Density-matrix bounds for the diacetylene radical cation (HCCCCH⁺) as the C1–C2 bond stretches, (9e, 8o)

The model geometry is linear, with these bond lengths in Å: C1–C2, C3–C4 1.24; C2–C3 1.33; C1–H1, C4–H2 1.08. From there C1–C2 is set to r = 1.1, 1.24, 1.5, 1.8, 2.1 and 2.5 Å, the pieces moving rigidly. At each point H is the Coulomb Hamiltonian of 9 electrons in the 8 natural orbitals of a ²B₂ CASSCF/cc-pVDZ solution, with 8 inner orbitals (8 a₁) kept full. This finite model is defined by its integrals in double precision, and its lower bounds say nothing about the continuum.

Orbitals at 1.24 Å (C2v labels; main atomic weights):
1 (b₁): π(C3–C4); C3 2p 50%, C4 2p 46%
2 (a₁): σ(C1–C2); C2 2p 30%, C1 2p 30%, C2 2s 20%
3 (b₂): π(C1–C2, C2–C3); C2 2p 45%, C3 2p 26%
4 (b₁): π(C1–C2); C2 2p 48%, C1 2p 47%
5 (b₂): π(C3–C4); C4 2p 45%, C3 2p 25%, C1 2p 22%
6 (b₁): π*(C1–C2); C1 2p 52%, C2 2p 40%
7 (b₂): π*(C1–C2); C1 2p 53%, C2 2p 34%
8 (a₁): σ*(C1–C2); C2 2s 40%, C1 2s 32%

E(r) is H's lowest doublet eigenvalue, in millihartree (mEh) from −152.166 hartree. The correlation energy will mean its depth below Φ, the high-spin determinant of these orbitals with most weight in that state. How do the lower bounds hold up along this path, and what do they prove about its shape?

Energy bounds are rounded outwards (lower ones down, upper ones up). The gaps and percentages that follow come from the printed numbers.

⟨H⟩ is linear in the one- and two-electron density matrices (the moments), so its minimum under conditions that every state obeys is a lower bound, here certified in interval arithmetic. The minimizing moments are called the optimum. With annihilators a, occupations n = a†a and their total N, ⟨B†B⟩ ≥ 0 for any linear combination B of monomials aa (D), a†a† (Q) or a†a (G). For aaa (T1) or a†aa (T2), the three-electron terms cancel in ⟨B†B + BB†⟩ ≥ 0. With S_z = S = 1/2, the sum rules are ⟨X(N↑ − 5)⟩ = ⟨X(N↓ − 4)⟩ = ⟨XS₊⟩ = 0 for X = 1 or a†a.

Full CI gives the trial state Ψ (²B₂), which is numerically exact, so the gaps below are the lower bounds' own slack.
r | natural occupations | weight of Φ | correlation energy | E ≤
1.1 Å | 2.00 1.99 1.95 1.95 1.00 0.05 0.05 0.01 | 0.94 | 90.4 | −64.837
1.24 Å | 1.99 1.98 1.94 1.93 1.00 0.08 0.06 0.02 | 0.91 | 110 | −110.680
1.5 Å | 1.98 1.96 1.92 1.86 0.99 0.15 0.09 0.04 | 0.85 | 143 | −49.94
1.8 Å | 1.98 1.91 1.91 1.69 0.98 0.32 0.11 0.09 | 0.72 | 181 | 63.62
2.1 Å | 1.98 1.89 1.80 1.42 1.00 0.59 0.21 0.11 | 0.51 | 231 | 144.95
2.5 Å | 1.98 1.87 1.55 1.18 1.00 0.78 0.50 0.13 | 0.31 | 323 | 197.25
At 2.1 Å and 2.5 Å, Φ is a poor reference. It may lie well above the Hartree–Fock determinant, which would make the relative gaps there look smaller.

Lower bounds, with each gap as a share of the correlation energy:
r | DQ | DQG | DQG+T1 | DQG+T1+T2
1.1 Å | −457 (434%) | −74.53 (11%) | −69.35 (5.0%) | −65.404 (0.63%)
1.24 Å | −630 (472%) | −125.21 (13%) | −117.76 (6.4%) | −111.639 (0.87%)
1.5 Å | −861 (567%) | −74.1 (17%) | −61.77 (8.3%) | −52.04 (1.5%)
1.8 Å | −1138 (664%) | 33.6 (17%) | 47.55 (8.9%) | 59.21 (2.4%)
2.1 Å | −1325 (636%) | 112.7 (14%) | 125.61 (8.4%) | 139.94 (2.2%)
2.5 Å | −1489 (522%) | 154.4 (13%) | 169.1 (8.7%) | 181.55 (4.9%)
mean seconds | 0.5 | 0.7 | 1.5 | 12

Next is the DQG optimum, uncertified. An eigenvalue is the least value of a condition's mean square over B with coefficients of norm 1 (– if above −10⁻⁵). At every point another doublet is so close that the optimum may resemble a mixture of states.
r | DQG gap | largest difference from Ψ's occupations | T1 eigenvalue | T2 eigenvalue | gap closed by T1
1.1 Å | 9.693 | 0.36 | −0.014 | −0.018 | 53%
1.24 Å | 14.53 | 0.37 | −0.020 | −0.022 | 51%
1.5 Å | 24.16 | 0.34 | −0.026 | −0.031 | 51%
1.8 Å | 30.02 | 0.24 | −0.033 | −0.046 | 46%
2.1 Å | 32.25 | 0.24 | −0.045 | −0.059 | 40%
2.5 Å | 42.85 | 0.35 | −0.063 | −0.079 | 34%

At 1.24 Å, Ψ has the leading weights |22221000⟩ 0.912, |22201200⟩ 0.018, |22121010⟩ 0.014 (digits are occupations of that point's natural orbitals, in order). The DQG optimum violates T1, for example on orbitals 1 [π(C3–C4)], 4 [π(C1–C2)] and 6 [π*(C1–C2)]. For B = a₆↓a₄↓a₁↓ (braces are anticommutators), {B†, B} = n₁↓n₄↓n₆↓ + (1−n₁↓)(1−n₄↓)(1−n₆↓) = 1 − n₁↓ − n₄↓ − n₆↓ + n₁↓n₄↓ + n₁↓n₆↓ + n₄↓n₆↓ has the mean 0.002 in Ψ, but −0.019 in that optimum. Alone, this inequality gives E ≥ −124.59, closing 4.3% of the gap.

That optimum also violates T2, for example on orbitals 1 [π(C3–C4)], 3 [π(C1–C2, C2–C3)], 4 [π(C1–C2)] and 6, 7 [π*(C1–C2)]. Take B₁ = a†₇↓a₆↓a₁↓ and B₂ = a†₃↓a₄↓a₁↓.
rounded mean of | Ψ | DQG
{B₁†, B₁} = n₁↓n₆↓(1−n₇↓) + (1−n₁↓)(1−n₆↓)n₇↓ = n₇↓ + n₁↓n₆↓ − n₁↓n₇↓ − n₆↓n₇↓ | 0.032 | 0.009
{B₂†, B₂} = n₁↓(1−n₃↓)n₄↓ + (1−n₁↓)n₃↓(1−n₄↓) | 0.034 | 0.006
{B₁†, B₂} = [n₁↓ + (1−n₁↓)]a†₃↓a†₆↓a₇↓a₄↓ = a†₃↓a†₆↓a₇↓a₄↓ | −0.019 | −0.017
In the last column the cross term's size exceeds the Cauchy–Schwarz limit √(0.009×0.006) = 0.007. For B = B₁ + B₂, ⟨B†B + BB†⟩ = 0.009 + 0.006 − 2×0.017 = −0.019, against 0.028 in Ψ. Alone, this 2×2 block gives E ≥ −125.08, closing 0.9% of the gap.

At 2.5 Å, where the DQG gap is largest in mEh, Ψ has the leading weights |22221000⟩ 0.309, |22201200⟩ 0.148, |22211100⟩ 0.135. The DQG optimum violates T1, for example on orbitals 3 [σ(C1–C2)], 6 [π*(C1–C2)] and 7 [σ*(C1–C2)]. For B = a₇↓a₆↓a₃↓, {B†, B} = n₃↓n₆↓n₇↓ + (1−n₃↓)(1−n₆↓)(1−n₇↓) = 1 − n₃↓ − n₆↓ − n₇↓ + n₃↓n₆↓ + n₃↓n₇↓ + n₆↓n₇↓ has the mean 0.044 in Ψ, but −0.025 in that optimum. Alone, this inequality gains next to nothing.

That optimum also violates T2, for example on orbitals 4 [π(C1–C2)], 6 [π*(C1–C2)] and 8 [nonbonding π]. Take B₁ = a†₈↑a₆↓a₆↑ and B₂ = a†₈↑a₆↑a₄↓.
rounded mean of | Ψ | DQG
{B₁†, B₁} = n₆↑n₆↓(1−n₈↑) + (1−n₆↑)(1−n₆↓)n₈↑ = n₈↑ + n₆↑n₆↓ − n₆↑n₈↑ − n₆↓n₈↑ | 0.248 | 0.141
{B₂†, B₂} = n₄↓n₆↑(1−n₈↑) + (1−n₄↓)(1−n₆↑)n₈↑ | 0.067 | −0.007
{B₁†, B₂} = −[n₆↑(1−n₈↑) − (1−n₆↑)n₈↑]a†₆↓a₄↓ = −(n₆↑ − n₈↑)a†₆↓a₄↓ | 0.097 | 0.060
The last column's −0.007 for B₂ is already impossible, and the cross term makes it worse. For B = B₁ − 2B₂, ⟨B†B + BB†⟩ = 0.141 − 4×0.007 − 4×0.060 = −0.127, against 0.128 in Ψ. Alone, this 2×2 block gains next to nothing.

One point's lower bound and another's upper bound enclose E(2.5 Å) − E(1.24 Å), which the trial energies put at 307.93.
conditions | at least | at most | width over that
DQG | 154.4 − (−110.680) = 265.08 | 197.25 − (−125.21) = 322.46 | 19%
DQG+T1 | 169.1 − (−110.680) = 279.78 | 197.25 − (−117.76) = 315.01 | 11%
DQG+T1+T2 | 181.55 − (−110.680) = 292.23 | 197.25 − (−111.639) = 308.889 | 5.4%
DQG proves that 1.24 Å is the lowest of these points in this orbital space, whereas DQ cannot rule out 1.1 Å, 1.5 Å, 1.8 Å, 2.1 Å or 2.5 Å.